Two electrons in a prolate quantum dot

Two electrons in a trap with frequencies 2.5, 2.5 and 1 have the relative Hamiltonian H = p² + ¼[6.25(x² + y²) + z²] + λ/r on ℝ³, in oscillator units, with λ = 4. E₁ ≤ E₂ ≤ … are its triplet levels that are even in z, with angular momentum 1 about that axis.

Bounds, including ρ, are rounded outwards (lower ones down, upper ones up). Gaps come from the printed numbers.

At λ = 0, the levels (i + ½) + 2.5(j + 1), with i even and j = 1, 3, …, begin with 5.5 at (0, 1), 7.5 at (2, 1), 9.5 at (4, 1), 10.5 at (0, 3) and 11.5 at (6, 1). The tangent 4/r ≥ 6/2.1 − 2r²/2.1³ takes 0.86384 off each squared trap frequency, leaving modes 0.3690 and 2.3208. So E₁ ≥ 7.683 from 2.8571 + 0.5 × 0.3690 + 2 × 2.3208 and E₂ ≥ 8.421 from 2.8571 + 2.5 × 0.3690 + 2 × 2.3208.

Trial functions are rᵏ Y(l, m = 1) exp(−0.4r²), with θ the angle from the z axis and |l| ≤ k ≤ D. H sends rᵏ to [l(l + 1) − k(k + 1)]rᵏ⁻² + λrᵏ⁻¹ + (1.6k + 2.4)rᵏ + (0.9225 − 1.3125 cos²θ)rᵏ⁺², and between l = 1, 3 and 5, cos²θ has diagonal 1/5, 7/15, 19/39 and couplings √(8/175) and √(40/693).

Levels rise with λ, and if Eₙ₊₁ ≥ ρ, a state with mean η < ρ and variance σ² proves Eₙ ≥ η − σ²/(ρ − η). So start from E₅ ≥ 11.5, and raise λ while the Ritz value of E₄ (D = 28) stays under that.
λ | Ritz values just below η | η − σ²/(ρ − η) | from here on
1.5 | 6.58, 8.23, 10.10 | 11.4405 − (2.3×10⁻⁹)/(11.5 − 11.4405) | E₄ ≥ 11.44

At λ = 4, take ρ = 11.44. On the lowest three Ritz vectors, each negative eigenvalue μ of H − ρ against (H − ρ)² gives one of Lehmann's lower bounds ρ + 1/μ, from E₃ down. E₁'s gap is relative to its Coulomb shift 2.64.
D | functions | E₃ | E₂ | E₁ | σ² for E₁ | gap | time
4 | 6 | [8.52, 12.92] | [6.86, 10.48] | ≤ 8.290 | 0.54 | – | 9 ms
6 | 12 | [9.28, 12.08] | [8.10, 9.72] | ≤ 8.169 | 0.21 | – | 10 ms
8 | 20 | [9.45, 11.47] | [8.13, 9.50] | ≤ 8.141 | 0.052 | – | 10 ms
12 | 42 | [10.22, 11.12] | [9.401, 9.429] | [8.13459, 8.13512] | 0.0012 | 0.020% | 30 ms
16 | 72 | [11.053, 11.091] | [9.42675, 9.42703] | [8.1350383, 8.1350428] | 1.4×10⁻⁵ | 0.00017% | 40 ms
24 | 156 | [11.0894139, 11.0894237] | [9.427001034, 9.427001063] | [8.135042158, 8.135042159] | 8.0×10⁻¹⁰ | 3.8×10⁻⁸% | 0.10 s
For E₁ alone, ρ = 8.421 would have served too. E₁'s trial state has weights 0.6941, 0.2550, 0.0447, 0.0056, 0.0006 in l = 1, 3, 5, 7, 9, and under 0.0001 in each other l.